Energy bounds for the spin-½ XXZ chain with Fibonacci bonds

An infinite chain has spins Sₙ of length ½ (ħ = 1). A bond of type A adds 0.25 (SˣₙSˣₙ₊₁ + SʸₙSʸₙ₊₁) + 0.125 SᶻₙSᶻₙ₊₁ to H, and one of type B adds SˣₙSˣₙ₊₁ + SʸₙSʸₙ₊₁ + 0.5 SᶻₙSᶻₙ₊₁. The letters are those of the infinite word that A → AB, B → A generates. Bound the ground-state energy per site, e.

Bounds are rounded outwards (lower ones down, upper ones up). Gaps come from the printed bounds.

The word begins ABAABABAABAABABAABABAABA. The letter counts transform by [[1, 1], [1, 0]], with leading eigenvalue (1 + √5)/2, so A and B have frequencies (−1 + √5)/2 and (3 − √5)/2. Counting longer words in the substituted ones gives theirs likewise. Share each term equally among the windows of three spins that hold it. H is the sum of the windows' operators, so e is at least the mean of their lowest levels.

bonds | frequency | operator | lowest level
AA | −2 + √5 | 0.125 (Sˣ₁Sˣ₂ + Sʸ₁Sʸ₂) + 0.0625 Sᶻ₁Sᶻ₂ + 0.125 (Sˣ₂Sˣ₃ + Sʸ₂Sʸ₃) + 0.0625 Sᶻ₂Sᶻ₃ | −(1 + √33)/64 ≈ −0.1054
AB | (3 − √5)/2 | 0.125 (Sˣ₁Sˣ₂ + Sʸ₁Sʸ₂) + 0.0625 Sᶻ₁Sᶻ₂ + 0.5 (Sˣ₂Sˣ₃ + Sʸ₂Sʸ₃) + 0.25 Sᶻ₂Sᶻ₃ | −0.3187
BA | (3 − √5)/2 | 0.5 (Sˣ₁Sˣ₂ + Sʸ₁Sʸ₂) + 0.25 Sᶻ₁Sᶻ₂ + 0.125 (Sˣ₂Sˣ₃ + Sʸ₂Sʸ₃) + 0.0625 Sᶻ₂Sᶻ₃ | −0.3187

So e ≥ −0.2684.

On four spins equal shares give −0.2720. Shares may depend on the word, if they still add up along the chain. These optimized and rounded ones do better:

bonds | frequency | operator | lowest level
AAB | −2 + √5 | 0.24 (Sˣ₂Sˣ₃ + Sʸ₂Sʸ₃) + 0.12 Sᶻ₂Sᶻ₃ + 0.5 (Sˣ₃Sˣ₄ + Sʸ₃Sʸ₄) + 0.26 Sᶻ₃Sᶻ₄ | −0.3391
ABA | (3 − √5)/2 | −0.02 Sᶻ₂Sᶻ₃ + 0.01 (Sˣ₃Sˣ₄ + Sʸ₃Sʸ₄) + 0.005 Sᶻ₃Sᶻ₄ | −(1 + 4√2)/800 ≈ −0.0083
BAA | −2 + √5 | 0.5 (Sˣ₁Sˣ₂ + Sʸ₁Sʸ₂) + 0.26 Sᶻ₁Sᶻ₂ + 0.24 (Sˣ₂Sˣ₃ + Sʸ₂Sʸ₃) + 0.12 Sᶻ₂Sᶻ₃ + 0.01 (Sˣ₃Sˣ₄ + Sʸ₃Sʸ₄) + 0.005 Sᶻ₃Sᶻ₄ | −0.3448
BAB | (7 − 3√5)/2 | 0.5 (Sˣ₁Sˣ₂ + Sʸ₁Sʸ₂) + 0.26 Sᶻ₁Sᶻ₂ + 0.24 (Sˣ₂Sˣ₃ + Sʸ₂Sʸ₃) + 0.12 Sᶻ₂Sᶻ₃ + 0.5 (Sˣ₃Sˣ₄ + Sʸ₃Sʸ₄) + 0.26 Sᶻ₃Sᶻ₄ | −0.6413

So e ≥ −0.2582.

On five spins equal shares give −0.2628. These optimized and rounded ones do better:

bonds | frequency | operator | lowest level
AABA | −2 + √5 | 0.05 (Sˣ₂Sˣ₃ + Sʸ₂Sʸ₃) + 0.25 (Sˣ₃Sˣ₄ + Sʸ₃Sʸ₄) + 0.1 Sᶻ₃Sᶻ₄ + 0.05 (Sˣ₄Sˣ₅ + Sʸ₄Sʸ₅) + 0.025 Sᶻ₄Sᶻ₅ | −0.1578
ABAA | −2 + √5 | 0.05 (Sˣ₁Sˣ₂ + Sʸ₁Sʸ₂) + 0.05 Sᶻ₁Sᶻ₂ + 0.25 (Sˣ₂Sˣ₃ + Sʸ₂Sʸ₃) + 0.1 Sᶻ₂Sᶻ₃ + 0.05 (Sˣ₃Sˣ₄ + Sʸ₃Sʸ₄) + 0.05 Sᶻ₃Sᶻ₄ + 0.025 Sᶻ₄Sᶻ₅ | −0.1649
ABAB | (7 − 3√5)/2 | 0.05 (Sˣ₁Sˣ₂ + Sʸ₁Sʸ₂) + 0.05 Sᶻ₁Sᶻ₂ + 0.45 (Sˣ₂Sˣ₃ + Sʸ₂Sʸ₃) + 0.2 Sᶻ₂Sᶻ₃ + 0.05 (Sˣ₃Sˣ₄ + Sʸ₃Sʸ₄) + 0.05 Sᶻ₃Sᶻ₄ + 0.05 (Sˣ₄Sˣ₅ + Sʸ₄Sʸ₅) + 0.05 Sᶻ₄Sᶻ₅ | −0.3152
BAAB | −2 + √5 | 0.25 (Sˣ₁Sˣ₂ + Sʸ₁Sʸ₂) + 0.15 Sᶻ₁Sᶻ₂ + 0.15 (Sˣ₂Sˣ₃ + Sʸ₂Sʸ₃) + 0.05 Sᶻ₂Sᶻ₃ + 0.15 (Sˣ₃Sˣ₄ + Sʸ₃Sʸ₄) + 0.05 Sᶻ₃Sᶻ₄ + 0.25 (Sˣ₄Sˣ₅ + Sʸ₄Sʸ₅) + 0.15 Sᶻ₄Sᶻ₅ | −0.3564
BABA | (7 − 3√5)/2 | 0.05 (Sˣ₁Sˣ₂ + Sʸ₁Sʸ₂) + 0.05 Sᶻ₁Sᶻ₂ + 0.1 (Sˣ₂Sˣ₃ + Sʸ₂Sʸ₃) + 0.45 (Sˣ₃Sˣ₄ + Sʸ₃Sʸ₄) + 0.2 Sᶻ₃Sᶻ₄ + 0.05 (Sˣ₄Sˣ₅ + Sʸ₄Sʸ₅) + 0.025 Sᶻ₄Sᶻ₅ | −0.3171

So e ≥ −0.2526.

From above, cut the chain into blocks in symmetrized ground states, so that cut bonds average to zero. For example, open blocks have ground energies −0.156 for A, −0.625 for B, −0.791 for AAB, −0.678 for ABA and −1.256 for BAB. Optimized cuts give e ≤ −0.2386 for blocks of up to 2 spins, −0.2447 for 4, −0.2461 for 6, −0.2469 for 8, −0.2469 for 10, −0.2469 for 12 and −0.2473 for 14. With up to six, the main blocks are BAABA (33% of the spins), BAAB (28%) and ABAAB (21%). After 15 substitutions A and B become blocks of 1597 and 987 spins that tile the chain with the frequencies of A and B. On them, matrix-product states of bond dimension 16 have energies of at most −395.483 and −244.704, so the mean energy over the mean length gives e ≤ −0.24772.

In the optimized lower bounds below, each window may pass to the next any operator on their common spins, which can beat the shares printed above. A gap is the distance to −0.24772, as a fraction of |e| ≈ 0.24772.

spins | words | equal shares | gap | optimized | gap | time
3 | 3 | −0.2684 | 8.3% | −0.2684 | 8.3% | 0.1 s
4 | 4 | −0.2720 | 9.8% | −0.2531 | 2.2% | 0.2 s
5 | 5 | −0.2628 | 6.1% | −0.2517 | 1.6% | 0.6 s
6 | 6 | −0.262 | 5.8% | −0.24870 | 0.40% | 1 s
7 | 7 | −0.259 | 4.6% | −0.24857 | 0.34% | 8 s

Hence −0.24857 ≤ e ≤ −0.24772. The lower bound comes from the optimized windows of seven spins in this table, by a separate certificate that is not printed.